15 particles with the inverse-cube repulsion 1/r³ in a periodic 2D cell

15 identical classical particles lie in a periodic cell of area 15, which is a √3 : 2 rectangle. They and their images interact by v(r) = 1/r³. Enclose e₀, the least value of the energy per particle e.

Bounds, including those on the frustration, are rounded outwards (lower ones down, upper ones up). Gaps come from the printed bounds.

The edges are 3.604, 4.162, and the wave exp(2πik·x) with indices (n₁ n₂) has k² = q/51.962, where q = 4n₁² + 3n₂². Take Ewald's split v = s + w with s = ∫ exp(−τr²) τ^(1/2) dτ/Γ(3/2) over τ > π, and let a hat denote the Fourier transform. Then e = b + ½ Σ s(r) + ½ Σ m ŵ(k). The first sum is over a particle's partners and images, averaged over particles, and the second over k ≠ 0, with m = |Σ exp(2πik·x)|²/225. The constant is b = [ŵ(0) − w(0)]/2 = 4.18879. Both sums are nonnegative, so e₀ ≥ 4.188.

A Bravais lattice fits if its reciprocal basis has integer indices with determinant ±15. The best found are:
basis | q | first three r (partners) | ½ Σ s | ½ Σ m ŵ | e, at most
(1 4) (3 −3) | 52, 63 | 1 (2), 1.101 (2), 1.136 (2) | 0.1693 | 0.1096 | 4.4677
(3 2) (3 −3) | 48, 63 | 0.961 (2), 1.101 (2), 1.201 (2) | 0.1943 | 0.1224 | 4.5055
(2 −3) (3 3) | 43, 63 | 0.91 (2), 1.101 (2), 1.387 (2) | 0.2543 | 0.1525 | 4.596
(3 1) (0 5) | 39, 75 | 0.866 (2), 1.201 (2), 1.271 (2) | 0.323 | 0.185 | 4.697
None of 304 numerical descents beats the first.

Following Delsarte and Yudin, move a function g(x) = Σ g_k cos(2πk·x)/15 from the first sum to the second. Both stay nonnegative if g lies below s summed over images and g_k ≥ −ŵ(k), and the bound rises by [g₀ − g(0)]/2. Linear programs find g, and Taylor bounds on boxes prove the inequality. Gaps are relative to the 0.279 between b and the upper bound. Unused waves have g_k = 0, so their ½ Σ m ŵ is dropped, which is listed for the best trial on the same scale. The relaxed (dual) optimum can give an unused wave an impossible m ≤ −0.002, and the first with k² < 5.5 is named.
q up to | waves | lower bound | gap | dropped | violated | seconds
16 | 16 | 4.230 | 85% | 39% | m(2 1) = −0.49 | 0.1
31 | 30 | 4.334 | 48% | 39% | m(3 1) = −0.15 | 0.2
52 | 50 | 4.3773 | 32% | 17% | m(4 2) = −0.18 | 0.2
112 | 110 | 4.4566 | 4.0% | under 0.1% | m(2 6) = −0.29 | 0.2
172 | 158 | 4.4605 | 2.6% | under 0.1% | m(3 7) = −0.017 | 0.4
259 | 242 | 4.4605 | 2.6% | under 0.1% | m(3 9) = −0.12 | 0.6
So 4.4605 ≤ e₀ ≤ 4.4677.

Some waves of the best certificate, with m averaged over those related by symmetry (uncertified; 0 means zero within the solvers' tolerance):
indices | number | q | k | ŵ | ŵ + g_k | m, relaxed | m, trial
(0 1) | 2 | 3 | 0.240 | 5.29 | 5.66 | 0 | 0
(1 0) | 2 | 4 | 0.277 | 4.54 | 4.88 | 0 | 0
(1 1) | 4 | 7 | 0.367 | 3.05 | 3.26 | 0 | 0
(0 3) | 2 | 27 | 0.721 | 0.442 | 0.361 | 0 | 0
(2 2) | 4 | 28 | 0.734 | 0.406 | 0.269 | 0 | 0
(1 3) | 4 | 31 | 0.772 | 0.317 | 0.194 | 0 | 0
(3 0) | 2 | 36 | 0.832 | 0.212 | 0.0451 | 0 | 0
(3 1) | 4 | 39 | 0.866 | 0.167 | 0.027 | 0 | 0
(2 3) | 4 | 43 | 0.910 | 0.122 | 0.0089 | 0 | 0
(0 4) | 2 | 48 | 0.961 | 0.0834 | 0.0066 | 0 | 0
(3 2) | 4 | 48 | 0.961 | 0.0834 | 0 | 0.12 | 0
(1 4) | 4 | 52 | 1.000 | 0.0617 | 0 | 0.26 | 0.50
(3 3) | 4 | 63 | 1.101 | 0.0274 | 0 | 0.27 | 0.50
(2 4) | 4 | 64 | 1.110 | 0.0255 | 0 | 0.40 | 0
(4 0) | 2 | 64 | 1.110 | 0.0255 | 0 | 0.41 | 0
(4 1) | 4 | 67 | 1.136 | 0.0205 | 0 | 0.22 | 0.50
(0 5) | 2 | 75 | 1.201 | 0.0116 | 0 | 0.11 | 0
(4 2) | 4 | 76 | 1.209 | 0.0108 | 0.00021 | 0 | 0
(1 5) | 4 | 79 | 1.233 | 0.00870 | 0.015 | 0 | 0
(3 4) | 4 | 84 | 1.271 | 0.00612 | 0.011 | 0 | 0
Over all waves, and from unrounded values, the trial's ½ Σ (ŵ + g_k) m is under 1% of the gap, and its pairs' s − g is the rest.

The infinite triangular crystal has e = 4.4464. This cell provably frustrates it, by between 0.014 and 0.022 per particle.